Weighted cluster bounds for the spinless t–V model on the diamond chain at n = 4/9

Spinless fermions move on an infinite one-dimensional lattice with sites A, B and C in each cell. Each cell's bonds, with the far end's cell offset in brackets, are A–B, A–C, B–A(1), C–A(1). Coordination numbers are 4 for A, and 2 for B and C.

  H = Σ_bonds [−t T_ij + V n_i n_j],

with T_ij = c†_i c_j + h.c. and n_i = c†_i c_i. Here t = 1 and V = 0.5. There are n = 4/9 fermions per site, or 4/3 per cell, and e is the ground-state energy per site. How well do clusters of 2 to 14 sites bound e from below?

Bounds are rounded outwards (lower ones down, upper ones up), and levels are rounded down unless marked “about”. Unless stated otherwise, gaps and percentages come from the printed numbers.

Single bonds. Sharing each site's terms equally among its bonds writes H − μ Σ n_i, with μ = −2.5, as a sum of two-site operators h.
  4 per cell (1 = A, 2 = B): h = −T_12 + 0.5 n_1 n_2 + 0.625 n_1 + 1.25 n_2. With N = 0 to 2 fermions the lowest levels are 0, 0.9375 − 0.0625√281 ≥ −0.1102 and 2.375.
A cell has ⟨Σ n_i⟩ = 4/3, so e ≥ [4 × (−0.1102) − 2.5 × 4/3]/3 ≥ −1.2581.

Upper bounds come from trial states. Uncorrelated sites, filled at random, have energy 32/243. A Hartree–Fock state with about equal densities on equivalent sites gives e ≤ −0.5022. A matrix-product state of bond dimension 16 gives e ≤ −0.5045. A gap is the distance from a lower bound to −0.5045, relative to the energy 32/243 + 0.5045 ≈ 0.6362 gained over the uncorrelated sites.

Anderson's clusters. Averaging a ground state over the lattice's symmetries keeps its energy and gives equivalent terms equal means. The equivalent sites are B ~ C. So if a cluster operator h has the same total coefficient, for each type of term, as one cell of H − μ Σ n_i, then 3e − (4/3)μ = ⟨h⟩, which is at least the lowest level λ of h over all sectors of particle number. Each bound has its own best μ, and a cluster's means refer to a mixture of the lowest states of h with the right density. The table gives the lower bound on e when each total is shared equally, and when the shares are optimized. Sites are named by position, so B1 is site B of cell 1.
row | sites | shape | bonds | largest sector | equal weights | optimized | gap | seconds
(a) | A0 B0 C0 | path | 2 | 3 | −0.8922 | −0.8922 | 61% | <0.1
(b) | A0 B0 A1 | path | 2 | 3 | −0.9370 | −0.9370 | 68% | <0.1
(c) | A0 B0 C0 A1 | 4-ring | 4 | 6 | −0.6228 | −0.6228 | 19% | <0.1
(d) | A0 B0 C0 A1 B1 | 4-ring, one dangling site | 5 | 10 | −0.6824 | −0.6023 | 15% | <0.1
(e) | A0 B0 C0 A1 B1 C1 | 4-ring, two dangling sites | 6 | 20 | −0.6401 | −0.5785 | 12% | <0.1
(f) | A0 B0 C0 A1 B1 C1 A2 | two 4-rings | 8 | 35 | −0.5823 | −0.5468 | 6.6% | 0.1
(g) | A0 B0 C0 A1 B1 C1 A2 B2 | two 4-rings, one dangling site | 9 | 70 | −0.6050 | −0.5458 | 6.5% | 0.2
(h) | A0 B0 C0 A1 B1 C1 A2 B2 C2 | two 4-rings, two dangling sites | 10 | 126 | −0.5927 | −0.5388 | 5.4% | 0.5
(i) | A0 B0 C0 A1 B1 C1 A2 B2 C2 A3 | three 4-rings | 12 | 252 | −0.5635 | −0.5299 | 4.0% | 0.4
(j) | A0 B0 C0 A1 B1 C1 A2 B2 C2 A3 B3 C3 | three 4-rings, two dangling sites | 14 | 924 | −0.5678 | −0.5262 | 3.4% | 2
(k) | A0 B0 C0 A1 B1 C1 A2 B2 C2 A3 B3 C3 A4 B4 | four 4-rings, one dangling site | 17 | 3432 | −0.5600 | −0.5225 | 2.8% | 6
With equal weights (d), (e), (g), (h) and (j) each lose to some smaller cluster. Optimized, (f) with 7 sites beats every equal-weight row.

Number the sites as listed, from 1. Row (d) has bonds 12 13 24 34 45. Its optimized weights, at μ = 0.27, round to
  h = −1.81(T_12 + T_13)/2 − 2.09(T_24 + T_34)/2 − 0.1 T_45 + 0.05(n_1 n_2 + n_1 n_3)/2 + 1.06(n_2 n_4 + n_3 n_4)/2 + 0.89 n_4 n_5 + 0.2 n_1 − 0.47 n_4 − 0.35(n_2 + n_3)/2 − 0.19 n_5.
With 0, 1, 2, … fermions the lowest levels are about 0.00, −2.163, −2.167, −2.169, −1.56, 1.19. The proved minimum gives e ≥ [−2.1694 + 0.27 × 4/3]/3 ≥ −0.6032. A separate certificate, not shown, has less rounded coefficients, and its own minimum over all particle numbers gives −0.6023.

Row (e) has bonds 12 13 24 34 45 46. Its optimized weights, at μ = 0.43, round to
  h = −0.09(T_12 + T_13)/2 − 1.92(T_24 + T_34)/2 − 1.99(T_45 + T_46)/2 − 0.08(n_1 n_2 + n_1 n_3)/2 + 1.37(n_2 n_4 + n_3 n_4)/2 + 0.71(n_4 n_5 + n_4 n_6)/2 + 0.05 n_1 − 0.48 n_4 − 0.58(n_2 + n_3)/2 − 0.28(n_5 + n_6)/2.
The levels are about 0.00, −2.308, −2.309, −2.306, −2.308, −2.295, 0.71. The proved minimum gives e ≥ [−2.3090 + 0.43 × 4/3]/3 ≥ −0.5786. A separate certificate with less rounded coefficients gives −0.5785.

Row (h) has bonds 12 13 24 34 45 46 57 67 78 79. In its certificate, at μ = 0.41, h is the sum over rows of the coefficient times the average of the operators.
operators | equal share | mean at equal shares (uncertified) | optimized coefficient, rounded
T_ij, total −4:
  T_12, T_13 | 1/5 | 0.62 | −0.07
  T_24, T_34 | 1/5 | 0.32 | −0.76
  T_45, T_46 | 1/5 | 0.57 | −1.29
  T_57, T_67 | 1/5 | 0.32 | −1.23
  T_78, T_79 | 1/5 | 0.61 | −0.65
n_i n_j, total 2:
  n_1 n_2, n_1 n_3 | 1/5 | 0.03 | −0.03
  n_2 n_4, n_3 n_4 | 1/5 | 0.08 | 0.38
  n_4 n_5, n_4 n_6 | 1/5 | 0.04 | 0.69
  n_5 n_7, n_6 n_7 | 1/5 | 0.07 | 0.67
  n_7 n_8, n_7 n_9 | 1/5 | 0.23 | 0.29
n_i on A, total −0.41:
  n_1 | 1/3 | 0.53 | 0.03
  n_4 | 1/3 | 0.48 | −0.23
  n_7 | 1/3 | 0.40 | −0.21
n_i on B and C, total −0.82:
  n_2, n_3 | 1/3 | 0.23 | −0.13
  n_5, n_6 | 1/3 | 0.25 | −0.59
  n_8, n_9 | 1/3 | 0.81 | −0.1
The levels are about 0.00, −1.60, −2.158, −2.162, −2.162, −2.165, −2.166, −2.140, −1.18, 0.77. The proved minimum gives e ≥ [−2.1658 + 0.41 × 4/3]/3 ≥ −0.5398. A separate certificate with less rounded coefficients gives −0.5388. Equal weights let ⟨n_8⟩ exceed ⟨n_2⟩ by 0.58, and the optimum brings both to about 0.45.

Reweighting (h) gains 0.0539, or 61% of its gap at equal weights. By the unrounded bounds of separate runs, reweighting only T_ij gives 67% of that gain, only n_i gives 34% and only n_i n_j gives 33%. Reweighting all but T_ij gives 68%, all but n_i gives 93% and all but n_i n_j gives 93%.

The gap 0.0343 of (h) splits among the terms of H by the difference of their uncertified means:
term | coefficient per site | mean in the bound | in the best trial state | part of the gap
T_ij | −4/3 | 0.462 | 0.443 | 0.025
n_i n_j | 2/3 | 0.116 | 0.130 | 0.009

Result: −0.5225 ≤ e ≤ −0.5045, a gap of 2.8%. The lower bound comes from row (k), by a separate certificate that is not shown.